Lehmann's bounds on two ¹A₁ levels of Li₂H⁵⁺ (isosceles triangle with apex angle 120°, R = 1 bohr)

Two electrons move in the continuum around fixed nuclei: Li(1) and Li(2) are each a distance R from H, at an angle of 120°, where R = 1. In atomic units Ĥ = h₁ + h₂ + 1/r₁₂, with h = −∇²/2 − 3/r_Li(1) − 1/r_H − 3/r_Li(2). Energies omit the nuclear repulsion, 2·3/1 + 9/1.732 ≈ 11.196. The point group is C2v, with Li(1) at (0, 0.87, −0.07), H at (0, 0, 0.43) and Li(2) at (0, −0.87, −0.07). In the sector ¹A₁ (totally symmetric), the levels are E₀ ≤ E₁ ≤ …, with each multiplet counted once. Enclose the lowest few together.

Energy bounds are rounded outwards (lower ones and ρ down, upper ones up), and certified gaps are rounded up. The height above E₀ and its percentage come from the printed bounds.

The states of h below −1.28 are counted by the eigenvalues above 1 of its Birman–Schwinger kernel. Expanding that in 1950 Sturmians, with a bound on the rest, shows that eigenvalue number 28 is at most 0.978, so there are only 27: 11×a₁ + 7×b₂ + 6×b₁ + 3×a₂. Gaussian orbitals |i⟩ approximate those, and 6×a₁ + 3×b₁ + 3×b₂ + a₂ more allow for correlation. Bounds on their residuals prove h ≥ Σ eᵢ|i⟩⟨i| − 1.28(1 − P), where P projects on all 40. These are the main ones used below, with their radius about the centre of charge, their mean inverse distance from each kind of centre (which shows where they sit) and their e:

orbital | √⟨r²⟩ | ⟨1/r_Li(1)⟩ | ⟨1/r_H⟩ | e
1a₁ | 0.920 | 1.69 | 1.22 | −7.569
1b₂ | 1.01 | 1.88 | 1.00 | −7.051
2a₁ | 1.09 | 1.08 | 1.66 | −4.245
3a₁ | 1.3 | 0.91 | 0.84 | −3.607
4a₁ | 1.9 | 0.67 | 0.66 | −2.984
2b₂ | 1.7 | 0.75 | 0.74 | −2.767
5a₁ | 2.0 | 0.54 | 0.62 | −2.222

Without repulsion a configuration has its bare energy, the sum of its e. A state with an electron outside P is only known to lie above −7.569 − 1.28 = −8.849, a ceiling on every bound from these orbitals. Bazley's projection restores part of the repulsion: by Cauchy–Schwarz, 1/r₁₂ is at least the operator that is (Q r₁₂ Q)⁻¹ on a set Q of configurations and 0 elsewhere, so that replacement lowers every level.

Alone in Q, a configuration is lifted by 1/⟨r₁₂⟩, which is less than its true ⟨1/r₁₂⟩, while the others stay at their bare energies. The lowest few are:

sector | configuration | bare | ⟨r₁₂⟩ | bare + 1/⟨r₁₂⟩ | ⟨1/r₁₂⟩
¹A₁ | (1a₁)² | −7.569 − 7.569 = −15.138 | 1.165 | −14.28 | 1.24
¹A₁ | (1b₂)² | −7.051 − 7.051 = −14.102 | 1.248 | −13.30 | 1.30
¹A₁ | 1a₁ 2a₁ | −7.569 − 4.245 = −11.814 | 1.241 | −11.01 | 1.15
¹A₁ | 1a₁ 3a₁ | −7.569 − 3.607 = −11.176 | 1.406 | −10.46 | 0.966
¹A₁ | 1a₁ 4a₁ | −7.569 − 2.984 = −10.553 | 1.951 | −10.04 | 0.678
¹A₁ | 1b₂ 2b₂ | −7.051 − 2.767 = −9.818 | 1.769 | −9.25 | 0.776
¹A₁ | 1a₁ 5a₁ | −7.569 − 2.222 = −9.791 | 2.082 | −9.31 | 0.565

That projection supplies a ρ ≤ Eₙ. Take the lowest n Ritz functions ψ of K correlated Gaussians, with upper bounds λ and residuals r = (Ĥ − λ)ψ. If their matrix of (Ĥ − x)(Ĥ − ρ) has k negative eigenvalues, then at least k levels lie between x and ρ, so Eₙ₋ₖ > x. That is Lehmann's bound. Even with half its kinetic energy, h is certified to stay above −13.1. So with T the electrons' kinetic energy and any s > 0, Ĥ + c ≥ (T + s)/2 for c = 26.2 + s/2. Dividing the product by Ĥ + c gives a weighted bound, in which (ρ + c)μ takes the place of ‖r‖² when x is near λ, for a certified μ ≥ 2⟨r|(T + s)⁻¹|r⟩. For comparison, "one by one" estimates the gap from applying that to single functions from the top down, each taking as its ρ the better of the result for the level above and Bazley's bound on it.

¹A₁ has 17·18/2 (a₁⊗a₁) + 10·11/2 (b₂⊗b₂) + 9·10/2 (b₁⊗b₁) + 4·5/2 (a₂⊗a₂) = 263 configurations. With Q made from the lowest orbitals:

orbitals | size of Q | E₀ ≥ | E₁ ≥ | E₂ ≥
1 | 1 | −14.280 | −14.102 | −11.814
2 | 2 | −14.258 | −13.019 | −11.814
3 | 4 | −14.252 | −12.981 | −11.176
4 | 5 | −14.250 | −12.980 | −11.176
6 | 12 | −14.234 | −12.954 | −10.932
9 | 18 | −14.233 | −12.932 | −10.920
13 | 34 | −14.231 | −12.929 | −10.899
27 | 121 | −14.227 | −12.913 | −10.886
33 | 183 | −14.214 | −12.882 | −10.838
40 | 263 | −14.202 | −12.804 | −10.811

Take n = 2, ρ = −10.811, s = 5 and c = 28.7. In brackets is each Ritz value's gap to its weighted lower bound, with both rounded outwards:

K | λ₀ | λ₁ | seconds
8 | −14.117 (0.655) | −12.620 (1.354) | 0.5
16 | −14.165 (0.135) | −12.675 (0.282) | 1.1
32 | −14.174 (0.032) | −12.688 (0.050) | 2.1
64 | −14.1762 (0.0029) | −12.6900 (0.0061) | 5.5
128 | −14.17644 (0.00036) | −12.69025 (0.00070) | 17
256 | −14.176468 (0.000037) | −12.69027 (0.00011) | 83

At K = 256, the certified gaps compare with the estimates from the matrix's diagonal alone:

level | ‖r‖²/(ρ − λ) | unweighted gap | μ(ρ + c)/(ρ − λ) | weighted gap | one by one
E₀ | 0.420/3.365468 ≈ 0.12 | 0.13 | 6.84×10⁻⁶·17.889/3.365468 ≈ 3.6×10⁻⁵ | 0.000037 | 7.4×10⁻⁵
E₁ | 0.485/1.87927 ≈ 0.26 | 0.26 | 1.06×10⁻⁵·17.889/1.87927 ≈ 0.00010 | 0.00011 | 0.00010

level | leading configurations (uncertified) | best enclosure | height above E₀
E₀ | (1a₁)² 84%, (1b₂)² 15% | [−14.176505, −14.176468] | —
E₁ | (1b₂)² 81%, (1a₁)² 14% | [−12.69038, −12.69027] | [1.486088, 1.486235] (±0.0049%)